Sturmian bounds for HeH₅⁶⁺ as a piece of the triangular lattice

Nuclei 1–6, of charges 2, 1, 1, 1, 1, 1, are fixed in the xy plane at (0,1), (1,0), (1,2), (3,0), (3,2) and (5,2), with x in units of 0.3 and y in units of 0.3√3. An electron in ℝ³, at distances r₁, …, r₆ from them, has H = −½Δ − 2/r₁ − 1/r₂ − … − 1/r₆ in atomic units. We enclose its ground energy E.

Bounds are rounded outwards (lower ones down, upper ones up), and the ratios Mv/v up for E's lower bound and down for its upper one. Gaps and percentages of −E come from the printed bounds.

The point group is Cs, and no two sites are equivalent. The table gives the distances Rᵢⱼ, the potential of the other charges Zⱼ, and ⟨H⟩ (rounded up) in each nucleus's own 1s orbital. Distances, overlaps and matrices are shown rounded, but used unrounded.
site | to 1 | to 2 | to 3 | to 4 | to 5 | to 6 | Σ Zⱼ/Rᵢⱼ | 1s energy
1 | 0 | 0.6 | 0.6 | 1.04 | 1.04 | 1.59 | 5.89 | −7.12
2 | 0.6 | 0 | 1.04 | 0.6 | 1.2 | 1.59 | 7.43 | −5.03
3 | 0.6 | 1.04 | 0 | 1.2 | 0.6 | 1.2 | 7.63 | −5.14
4 | 1.04 | 0.6 | 1.2 | 0 | 1.04 | 1.2 | 6.22 | −4.84
5 | 1.04 | 1.2 | 0.6 | 1.04 | 0 | 0.6 | 7.05 | −5.04
6 | 1.59 | 1.59 | 1.2 | 1.2 | 0.6 | 0 | 5.22 | −4.38
Site 1 gives E ≤ −7.12, and merging all 7 units of charge gives E ≥ −24.5.

In the inner product of −½Δ + k²/2, k/rᵢ = Σₙ Pᵢₙ/n, where Pᵢₙ projects on the n² Sturmians of shell n about site i (hydrogen orbitals, all with exponent k). So H ≥ −k²/2 exactly when K = Σ ZᵢPᵢₙ/n is at most k (Birman–Schwinger). Past shell N, replacing 1/n by 1/(N+1) raises K and gives a lower bound on E, while replacing it by 0 gives an upper bound. As Σₙ Pᵢₙ = 1, either leaves a finite matrix.

For N = 1, K ≤ 3.5 + ½Σ ZᵢPᵢ₁, and that sum's nonzero eigenvalues are those of Mᵢⱼ = S(Rᵢⱼ)Zⱼ, with the overlap S(R) = (1+kR)e^(−kR). For a positive v, the top one lies between the least and greatest (Mv)ᵢ/vᵢ (Collatz–Wielandt). At k = 4.7, S(0.6) = 0.228, S(1.04) = 0.045, S(1.2) = 0.024 and S(1.59) = 0.0049. Here are M and a v:
M | 1 | 2 | 3 | 4 | 5 | 6 | v | Mv/v
1 | 2 | 0.228 | 0.228 | 0.045 | 0.045 | 0.005 | 2 | 2.275
2 | 0.455 | 1 | 0.045 | 0.228 | 0.024 | 0.005 | 1 | 2.212
3 | 0.455 | 0.045 | 1 | 0.024 | 0.228 | 0.024 | 1 | 2.231
4 | 0.089 | 0.228 | 0.024 | 1 | 0.045 | 0.024 | 1 | 1.498
5 | 0.089 | 0.024 | 0.228 | 0.045 | 1 | 0.228 | 1 | 1.702
6 | 0.010 | 0.005 | 0.024 | 0.024 | 0.228 | 1 | 1 | 1.300
So K ≤ 3.5 + 2.275/2 ≤ 4.7, and E ≥ −11.045.
For the upper bound, K ≥ Σ ZᵢPᵢ₁. At k = 2.9, S(0.6) = 0.481, S(1.04) = 0.197, S(1.2) = 0.138 and S(1.59) = 0.056. Here are M and a v:
M | 1 | 2 | 3 | 4 | 5 | 6 | v | Mv/v
1 | 2 | 0.481 | 0.481 | 0.197 | 0.197 | 0.056 | 4 | 2.932
2 | 0.962 | 1 | 0.197 | 0.481 | 0.138 | 0.056 | 3 | 2.910
3 | 0.962 | 0.197 | 1 | 0.138 | 0.481 | 0.138 | 3 | 2.938
4 | 0.394 | 0.481 | 0.138 | 1 | 0.197 | 0.138 | 2 | 2.982
5 | 0.394 | 0.138 | 0.481 | 0.197 | 1 | 0.481 | 2 | 3.154
6 | 0.112 | 0.056 | 0.138 | 0.138 | 0.481 | 1 | 1 | 3.269
So K reaches 2.910 ≥ 2.9, and E ≤ −4.205.

More shells, with k tuned, give these bounds in interval arithmetic. Only functions invariant under Cs are needed, as the ground state is positive.
N | functions | tail 7/(N+1) | lower | upper | gap/(−E) | time
1 | 6 | 7/2 | −10.7 | −4.3 | 81% | 30 ms
2 | 24 | 7/3 | −8.48 | −6.38 | 27% | 20 ms
3 | 60 | 7/4 | −8.09 | −7.42 | 8.5% | 20 ms
4 | 120 | 7/5 | −7.99 | −7.73 | 3.3% | 40 ms
6 | 336 | 1 | −7.942 | −7.875 | 0.85% | 80 ms
8 | 720 | 7/9 | −7.931 | −7.902 | 0.37% | 0.4 s
11 | 1716 | 7/12 | −7.926 | −7.913 | 0.16% | 2.4 s
From N = 6 to 11 the gap falls like N^−2.7. The upper bound passes site 1's −7.12 by N = 3. An uncertified Ritz calculation in 303 Gaussians gives −7.921.

A cut only misprices the weight beyond it. Here, uncertified, are the N = 11 trial state's weights ⟨Pᵢₙ⟩ in percent, the Gaussians' ⟨1/rᵢ⟩ = −∂E/∂Zᵢ, and the same derivative of the N = 2 lower bound.
site | n=1 | 2 | 3 | 4 | 5 | 6 | n>6 | ⟨1/rᵢ⟩ | at N=2
1 | 59.6 | 31.4 | 7.2 | 1.0 | 0.4 | 0.1 | 0.3 | 2.13 | 2.74
2 | 28.4 | 44.5 | 20.6 | 3.5 | 1.3 | 0.6 | 1.1 | 1.60 | 1.80
3 | 32.8 | 44.9 | 17.0 | 2.7 | 1.1 | 0.5 | 1.0 | 1.68 | 1.82
4 | 11.5 | 33.3 | 35.8 | 11.7 | 3.2 | 1.6 | 2.9 | 1.20 | 1.33
5 | 15.6 | 33.8 | 32.7 | 10.6 | 3.0 | 1.5 | 2.8 | 1.28 | 1.37
6 | 2.3 | 11.6 | 27.8 | 30.3 | 14.3 | 5.1 | 8.6 | 0.801 | 1.10
So ⟨−½Δ⟩ ≈ −7.921 + 2×2.13 + 1.60 + 1.68 + 1.20 + 1.28 + 0.801 ≈ 2.9. Cutting only some sites from 8 shells to 2 drops the lower bound from −7.931 to −8.149 for {6} (2.8% of −E), −8.003 for {4} (0.91%), −7.999 for {5} (0.86%), −7.957 for {2} (0.33%), −7.953 for {3} (0.28%) and −7.945 for {1} (0.18%).

Changing the charge of {6}, at N = 8:
charge | E
0.25 | [−7.348, −7.326]
0.5 | [−7.539, −7.514]
0.75 | [−7.733, −7.706]
1 | [−7.931, −7.902]
1.25 | [−8.135, −8.105]
1.5 | [−8.346, −8.315]
E is concave in it, with slope −⟨1/r₆⟩. So the chords from 1 to 0.25 and 1.5 prove 0.73 ≤ ⟨1/r₆⟩ ≤ 0.888.